5 + 1 + 4 unequal charges on the sphere S² with the Coulomb repulsion 1/r

10 classical particles lie on the unit sphere in ℝ³: 5 of kind A with charge q = 1, 1 of kind B with charge q = 3 and 4 of kind C with charge q = 10. A pair at chord distance r has the energy qq′ times 1/r. Enclose the lowest total energy E₀.

Bounds are rounded outwards (lower ones down, upper ones up). Unless stated otherwise, gaps come from the printed bounds.

With t = x·y = 1 − r²/2, two unit charges have f(t) = 1/(2 − 2t)^(1/2). The zonal polynomials of S² are P₁ = t, P₂ = (3t² − 1)/2, P₃ = (5t³ − 3t)/2, P₄ = (35t⁴ − 30t² + 3)/8, … By the addition theorem, Σ_ij z_i z_j P_k(t_ij) ≥ 0 for any weights z.

First take z = q. Then any h = Σ c_k P_k ≤ f with c₁, c₂, … ≥ 0 gives E₀ ≥ [2304c₀ − 414h(1)]/2, as Σq = 48 and Σq² = 414. That is the Delsarte–Yudin problem for M = 128/23 ≈ 5.565 equal particles. If their low multipoles vanished, a particle's partners would have Σ t^j = M⟨t^j⟩ − 1, with the uniform average ⟨t^j⟩, that is −1, 0.8551, −1, … The best h of degree m touches f at the nodes t of their Gauss or Radau rule, with weights w, and proves 207 Σ w f. The table uses the unrounded t and w.
m | t (w) | f(t) | lower bound
1 | −0.219 (4.57) | 0.6404 | 605.2
2 | −1 (0.85), −0.041 (3.72) | 0.5000, 0.6932 | 621.0

A single h touches f at the same t for all pairs, whatever their charges. Instead give pairs of the kinds a and b their own h_ab = c_ab + Σ G_k[a, b] P_k ≤ f. If the matrices G_k are positive semidefinite, each multipole term T_k = ½ Σ_ij q_i q_j G_k[a_i, a_j] P_k(t_ij) is nonnegative, and E is a constant plus Σ_pairs qq′(f − h_ab) + Σ T_k. A certificate of degree 3, checked in interval arithmetic, is
h_AA = 0.78877 + 0.6456 P₁ + 0.4886 P₂ + 0.3814 P₃
h_AB = 0.82068 + 0.5916 P₁ + 0.3889 P₂ + 0.215 P₃
h_AC = 0.80444 + 0.4615 P₁ + 0.2092 P₂ + 0.0559 P₃
h_BC = 0.78789 + 0.4229 P₁ + 0.1665 P₂ + 0.0315 P₃
h_CC = 0.74849 + 0.3299 P₁ + 0.0896 P₂ + 0.0082 P₃
The lone B has no pair of its own, and G_k[B, B] = 0.5422, 0.3096, 0.1213. The G_k pass an exact positivity test, with determinants 9.8×10⁻¹¹, 7.1×10⁻¹⁰, 2.2×10⁻¹⁰. The constant is qq′c_ab for each pair, less ½q² Σ_k G_k[a, a] for each particle:
E₀ ≥ 10 × 0.78877 + 15 × 0.82068 + 200 × 0.80444 + 120 × 0.78789 + 600 × 0.74849 − 2.5 × 1.5156 − 4.5 × 0.9731 − 200 × 0.4277 = 631.01875.

Semidefinite programs give the best certificates. The middle columns are the dual optimum's nearest shell with at least 0.05 partners, as t (partners), and are uncertified.
degree | A around A | A around B | A around C | B around C | C around C | lower bound | seconds
1 | 0.136 (4) | 0.096 (5) | −0.062 (5) | −0.112 (1) | −0.305 (3) | 607.8 | 0.08
2 | 0.506 (4) | 0.45 (5) | 0.219 (3.51) | 0.132 (0.73) | −0.22 (2.77) | 626.98 | 0.1
3 | 0.746 (2.02) | 0.65 (1.67) | 0.3 (3.53) | 0.169 (0.8) | −0.231 (2.66) | 631.07 | 0.1
4 | 0.762 (2.24) | 0.656 (1.26) | 0.309 (3.42) | 0.182 (0.8) | −0.234 (2.68) | 631.49 | 0.2
5 | 0.788 (1.27) | 0.663 (0.85) | 0.36 (3.38) | 0.189 (0.81) | −0.236 (2.54) | 632.317 | 0.3
9 | 0.785 (0.61) | 0.663 (1.25) | 0.388 (3.35) | 0.183 (0.79) | −0.246 (2.5) | 632.579 | 0.5
16 | 0.784 (0.6) | 0.662 (1.25) | 0.388 (3.35) | 0.183 (0.79) | −0.246 (2.5) | 632.580 | 1.0

The best of 800 numerical descents (point group Cs) has its nearest pairs in these ranges (up to four in a row).
pairs | t (partners) | energy of all such pairs
A around A | 0.86 to 0.81 (0.8), 0.39 (0.4), −0.09 (0.4), −0.32 (0.8) | 8.512
A around B | 0.67 (1), 0.11 (1), −0.4 to −0.42 (3) | 11.306
A around C | 0.44 to 0.37 (2.75), 0.24 (0.5), −0.08 (0.25), −0.54 (0.25) | 154.926
B around C | 0.26 to 0.21 (0.75), −1 (0.25) | 87.221
C around C | −0.2 (1), −0.28 to −0.29 (1.5), −0.66 (0.5) | 371.081
So 632.580 ≤ E₀ ≤ 633.046. Relative to the correlation energy (the 312.0 saved over random positions), the gap is 3.9% with a single h of degree 2, and with matrices 8.1% at degree 1, 1.9% at 2, 0.63% at 3, 0.50% at 4, 0.23% at 5, 0.15% at 9 and 0.15% at 16.

From unrounded values, the last gap comes from f − h on AC pairs (19%), T₃ (14%), T₁ (10%), f − h on AA pairs (9%) and other terms, each no larger (48% in all). In the degree-16 certificate, the top eigenvectors of G₁, G₂, …, times the charges, weight a C 6.77, 4.11, 1.43, −0.59, −1.57, −1.41, 0.06 times as much as an A, against the charge ratio 10.